Spectral gap of a quantum graph with 14 vertices and 21 wires

The wires are AB, AC, AD, BJ, BM, CG, CN, DE, DF, DJ, EF, EG, EI, FI, GH, GJ, HJ, HL, IK, IL, KL of length 1. The Hamiltonian is −d²/dx², with ψ continuous and outgoing slopes that add up to zero at each vertex, so λ₁ = 0. Bound the gap λ₂. Which wire's length matters most?

Bounds are rounded outwards (lower ones down, upper ones up). Percentages and ratios come from the printed bounds.

Cutting BM or CN disconnects the graph, so rearrangement compares it only with an interval of the same length 21 (Nicaise): λ₂ ≥ π²/441 ≥ 0.0223.

From above, take ψ linear on each wire, with A = 7, B = 8, C = 7, D = 1, E = −3, F = −4, G = 2, H = −1, I = −8, J = 3, K = −10, L = −8, M = 10, N = 9.

wire | ℓ | ∫ψ′² | ∫ψ | ∫ψ²
AB | 1 | 1 | 15/2 | 169/3
AC | 1 | 0 | 7 | 49
AD | 1 | 36 | 4 | 19
BJ | 1 | 25 | 11/2 | 97/3
BM | 1 | 4 | 9 | 244/3
CG | 1 | 25 | 9/2 | 67/3
CN | 1 | 4 | 8 | 193/3
DE | 1 | 16 | −1 | 7/3
DF | 1 | 25 | −3/2 | 13/3
DJ | 1 | 4 | 2 | 13/3
EF | 1 | 1 | −7/2 | 37/3
EG | 1 | 25 | −1/2 | 7/3
EI | 1 | 25 | −11/2 | 97/3
FI | 1 | 16 | −6 | 112/3
GH | 1 | 9 | 1/2 | 1
GJ | 1 | 1 | 5/2 | 19/3
HJ | 1 | 16 | 1 | 7/3
HL | 1 | 49 | −9/2 | 73/3
IK | 1 | 4 | −9 | 244/3
IL | 1 | 0 | −8 | 64
KL | 1 | 4 | −9 | 244/3
all | 21 | 290 | 3 | 2042/3

With its mean removed, λ₂ ≤ 290/(2042/3 − 3²/21) = 1218/2857 ≤ 0.4264.

On all such functions, ∫ψ′² − 0.42∫ψ² has the diagonal (2.58, 2.58, 2.58, 3.44, 3.44, 2.58, 3.44, 2.58, 3.44, 3.44, 1.72, 2.58, 0.86, 0.86) and the off-diagonals −1.07 for ℓ = 1. Of its pivots 2.58, 2.14, 2.04, 2.76, 3.03, 1.44, 2.06, 2.03, 0.435, −19.6, 1.43, 1.78, 0.168, 0.034, one is negative, so these functions' gap exceeds 0.42. The rest of a general ψ vanishes at the vertices, adds its energy without a cross term, and costs at least π². By Cauchy–Schwarz, 1/λ₂ ≤ 1/0.42 + 1/π², so λ₂ ≥ 0.4028. Dividing the wires into equal elements, the same two arguments give:

length | nodes | lower | upper | width/upper | time
1 | 14 | 0.406 | 0.425 | 4.5% | 2 ms
1/2 | 35 | 0.4092 | 0.4136 | 1.1% | 2 ms
1/4 | 77 | 0.4098 | 0.4110 | 0.29% | 5 ms
1/8 | 161 | 0.40999 | 0.41027 | 0.068% | 20 ms

On a wire of length ℓ, a solution of energy k² is fixed by its end values, which allows an exact count. The number of levels below k² is Σ⌊kℓ/π⌋ plus the number of negative Gaussian pivots of the vertex matrix with diagonal Σ cot kℓ and off-diagonals −1/sin kℓ.

Here every kℓ is below π, so only the pivots count.

k | pivots, A to N | count
0.64034 | 4.03, 3.33, 3.19, 4.31, 4.72, 2.23, 3.20, 3.15, 0.586, −36.8, 2.23, 2.72, 0.248, 0.00013 | 1
0.64035 | 4.03, 3.33, 3.19, 4.31, 4.72, 2.23, 3.20, 3.15, 0.586, −36.8, 2.23, 2.72, 0.248, −5.7×10⁻⁵ | 2

The count alone gives 0.410035 ≤ λ₂ ≤ 0.410049, and its lower bound is 18 times the first one.

Shortening a wire cannot lower λ₂. Here each in turn loses a length of 1/2.

wire | trial ψ at its vertices | new λ₂ ≥ | new λ₂ ≤ | change of midpoint
HL | −1, −8 | 0.45342 | 0.45343 | +11%
AD | 7, 1 | 0.44535 | 0.44536 | +8.6%
BJ | 8, 3 | 0.43948 | 0.43949 | +7.2%
CG | 7, 2 | 0.43722 | 0.43723 | +6.6%
DF | 1, −4 | 0.43314 | 0.43315 | +5.6%
EG | −3, 2 | 0.42952 | 0.42953 | +4.8%
EI | −3, −8 | 0.44119 | 0.44120 | +7.6%
DE | 1, −3 | 0.42345 | 0.42346 | +3.3%
FI | −4, −8 | 0.43382 | 0.43383 | +5.8%
HJ | −1, 3 | 0.42628 | 0.42629 | +4.0%
GH | 2, −1 | 0.41869 | 0.41870 | +2.1%
BM | 8, 10 | 0.43259 | 0.43260 | +5.5%
CN | 7, 9 | 0.42703 | 0.42704 | +4.1%
DJ | 1, 3 | 0.41486 | 0.41487 | +1.2%
IK | −8, −10 | 0.43730 | 0.43731 | +6.6%
KL | −10, −8 | 0.43730 | 0.43731 | +6.6%
AB | 7, 8 | 0.42781 | 0.42782 | +4.3%
EF | −3, −4 | 0.41531 | 0.41532 | +1.3%
GJ | 2, 3 | 0.41262 | 0.41263 | +0.63%
AC | 7, 7 | 0.42443 | 0.42444 | +3.5%
IL | −8, −8 | 0.43001 | 0.43002 | +4.9%

Among these, the largest rise is 11%, for HL.